Frustrating spins 1 on a centred cube

All 9 sites have spin s = 1. H = Σ J Sᵢ·Sⱼ over 20 bonds:
J = 3 on 1–2, 1–4, 2–3, 2–7, 3–4, 3–8, 4–5, 5–8, 7–8
J = 1 on 1–9, 3–9, 5–9, 6–9, 7–9
J = x on 1–6, 2–9, 4–9, 5–6, 6–7, 8–9
As x rises from 0, bound the first point x* at which the ground state's total spin changes.

Bounds are rounded outwards (lower ones down, upper ones up), and the intercepts and slopes of the states' lines are rounded up. Percentages come from the printed bounds.

Write H = A + xB. For x ≤ 0, Lieb–Mattis applies to the sublattices {1,3,5,6,7} and {2,4,8,9}, of spins 5×1 = 5 and 4×1 = 4, so S = 1. Let E be the lowest energy with S = 1, and F that of the other 9 sectors. Certified diagonalization (0.7 s) gives, at x = 0:
S | multiplets | energy ≥ | slope ⟨B⟩ ≤
0 | 232 | −39.237 | 1.247
1 | 603 | −40.770 | 4.905
2 | 750 | −38.439 | 4.450
3 | 672 | −34.580 | 4.111
4 | 468 | −28.929 | 3.978
The 5 sectors left out have energy ≥ −21.227.

Split B into solvable pieces, with S(…) summing spins:
  S₆·S(1,5,7) ≥ −1×(3 + 1) = −4
  S₉·S(2,4,8) ≥ −1×(3 + 1) = −4
So B ≥ −4 − 4 = −8. By Weyl, F ≥ −39.237 − 8x while E's state at x = 0 gives E ≤ −40.769 + 4.905x, so x* ≥ 1.532/12.905 ≥ 0.118.

E and F are concave, so they lie above their chords and below their states' lines ⟨A⟩ + x⟨B⟩. The spin holds while one of E's lines is under F's chords, and has changed once one of F's lines is under E's chords. A coarse scan first finds the spin changed at x = 0.5, so start there.
x = 0.5: E ≥ −38.804 with line −39.842 + 2.08x, and F ≥ −38.9 (S = 0) with line −38.833 − 0.131x.
  −39.842 + 2.08x minus F's chord is −0.605 at 0 and 0.098 at 0.5, so x* ≥ 0.5×0.605/0.703 ≥ 0.430.
  −38.833 − 0.131x minus E's chord is 1.937 at 0 and −0.0945 at 0.5, so x* ≤ 0.5×1.937/2.0315 ≤ 0.477.
x = 0.45: E ≥ −38.922 with line −40.118 + 2.659x, and F ≥ −38.899 (S = 0) with line −38.932 + 0.076x.
  [0, 0.45] is safe: at worst, at 0.45, −38.921 < −38.899.
  −40.118 + 2.659x minus F's chord is −0.02245 at 0.45 and 0.1115 at 0.5, so x* ≥ 0.45 + 0.05×0.02245/0.13395 ≥ 0.4583.
  −38.932 + 0.076x minus E's chord is 0.0242 at 0.45 and −0.09 at 0.5, so x* ≤ 0.45 + 0.05×0.0242/0.1142 ≤ 0.4606.
x = 0.462: E ≥ −38.8907 with line −40.0576 + 2.5261x, and F ≥ −38.8976 (S = 0) with line −38.9101 + 0.0273x.
  −40.0576 + 2.5261x minus F's chord is −0.021855 at 0.45 and 0.0070582 at 0.462, so x* ≥ 0.45 + 0.012×0.021855/0.0289132 ≥ 0.4590.
  −38.9101 + 0.0273x minus E's chord is 0.024185 at 0.45 and −0.0067874 at 0.462, so x* ≤ 0.45 + 0.012×0.024185/0.0309724 ≤ 0.4594.

So 0.4590 ≤ x* ≤ 0.4594. The width is 0.087% of the lower end, and Weyl's bound reached 26% of that end. To first order in x, S = 0 would cross at (−39.237 + 40.77)/(4.905 − 1.247) ≈ 0.419. Classical spins start to cant near 0.253. Further diagonalization finds a ground state with S = 0 at x = 0.461, 0.5 and 1; S = 1 at x = 1.5, 2, 3, 5 and 10.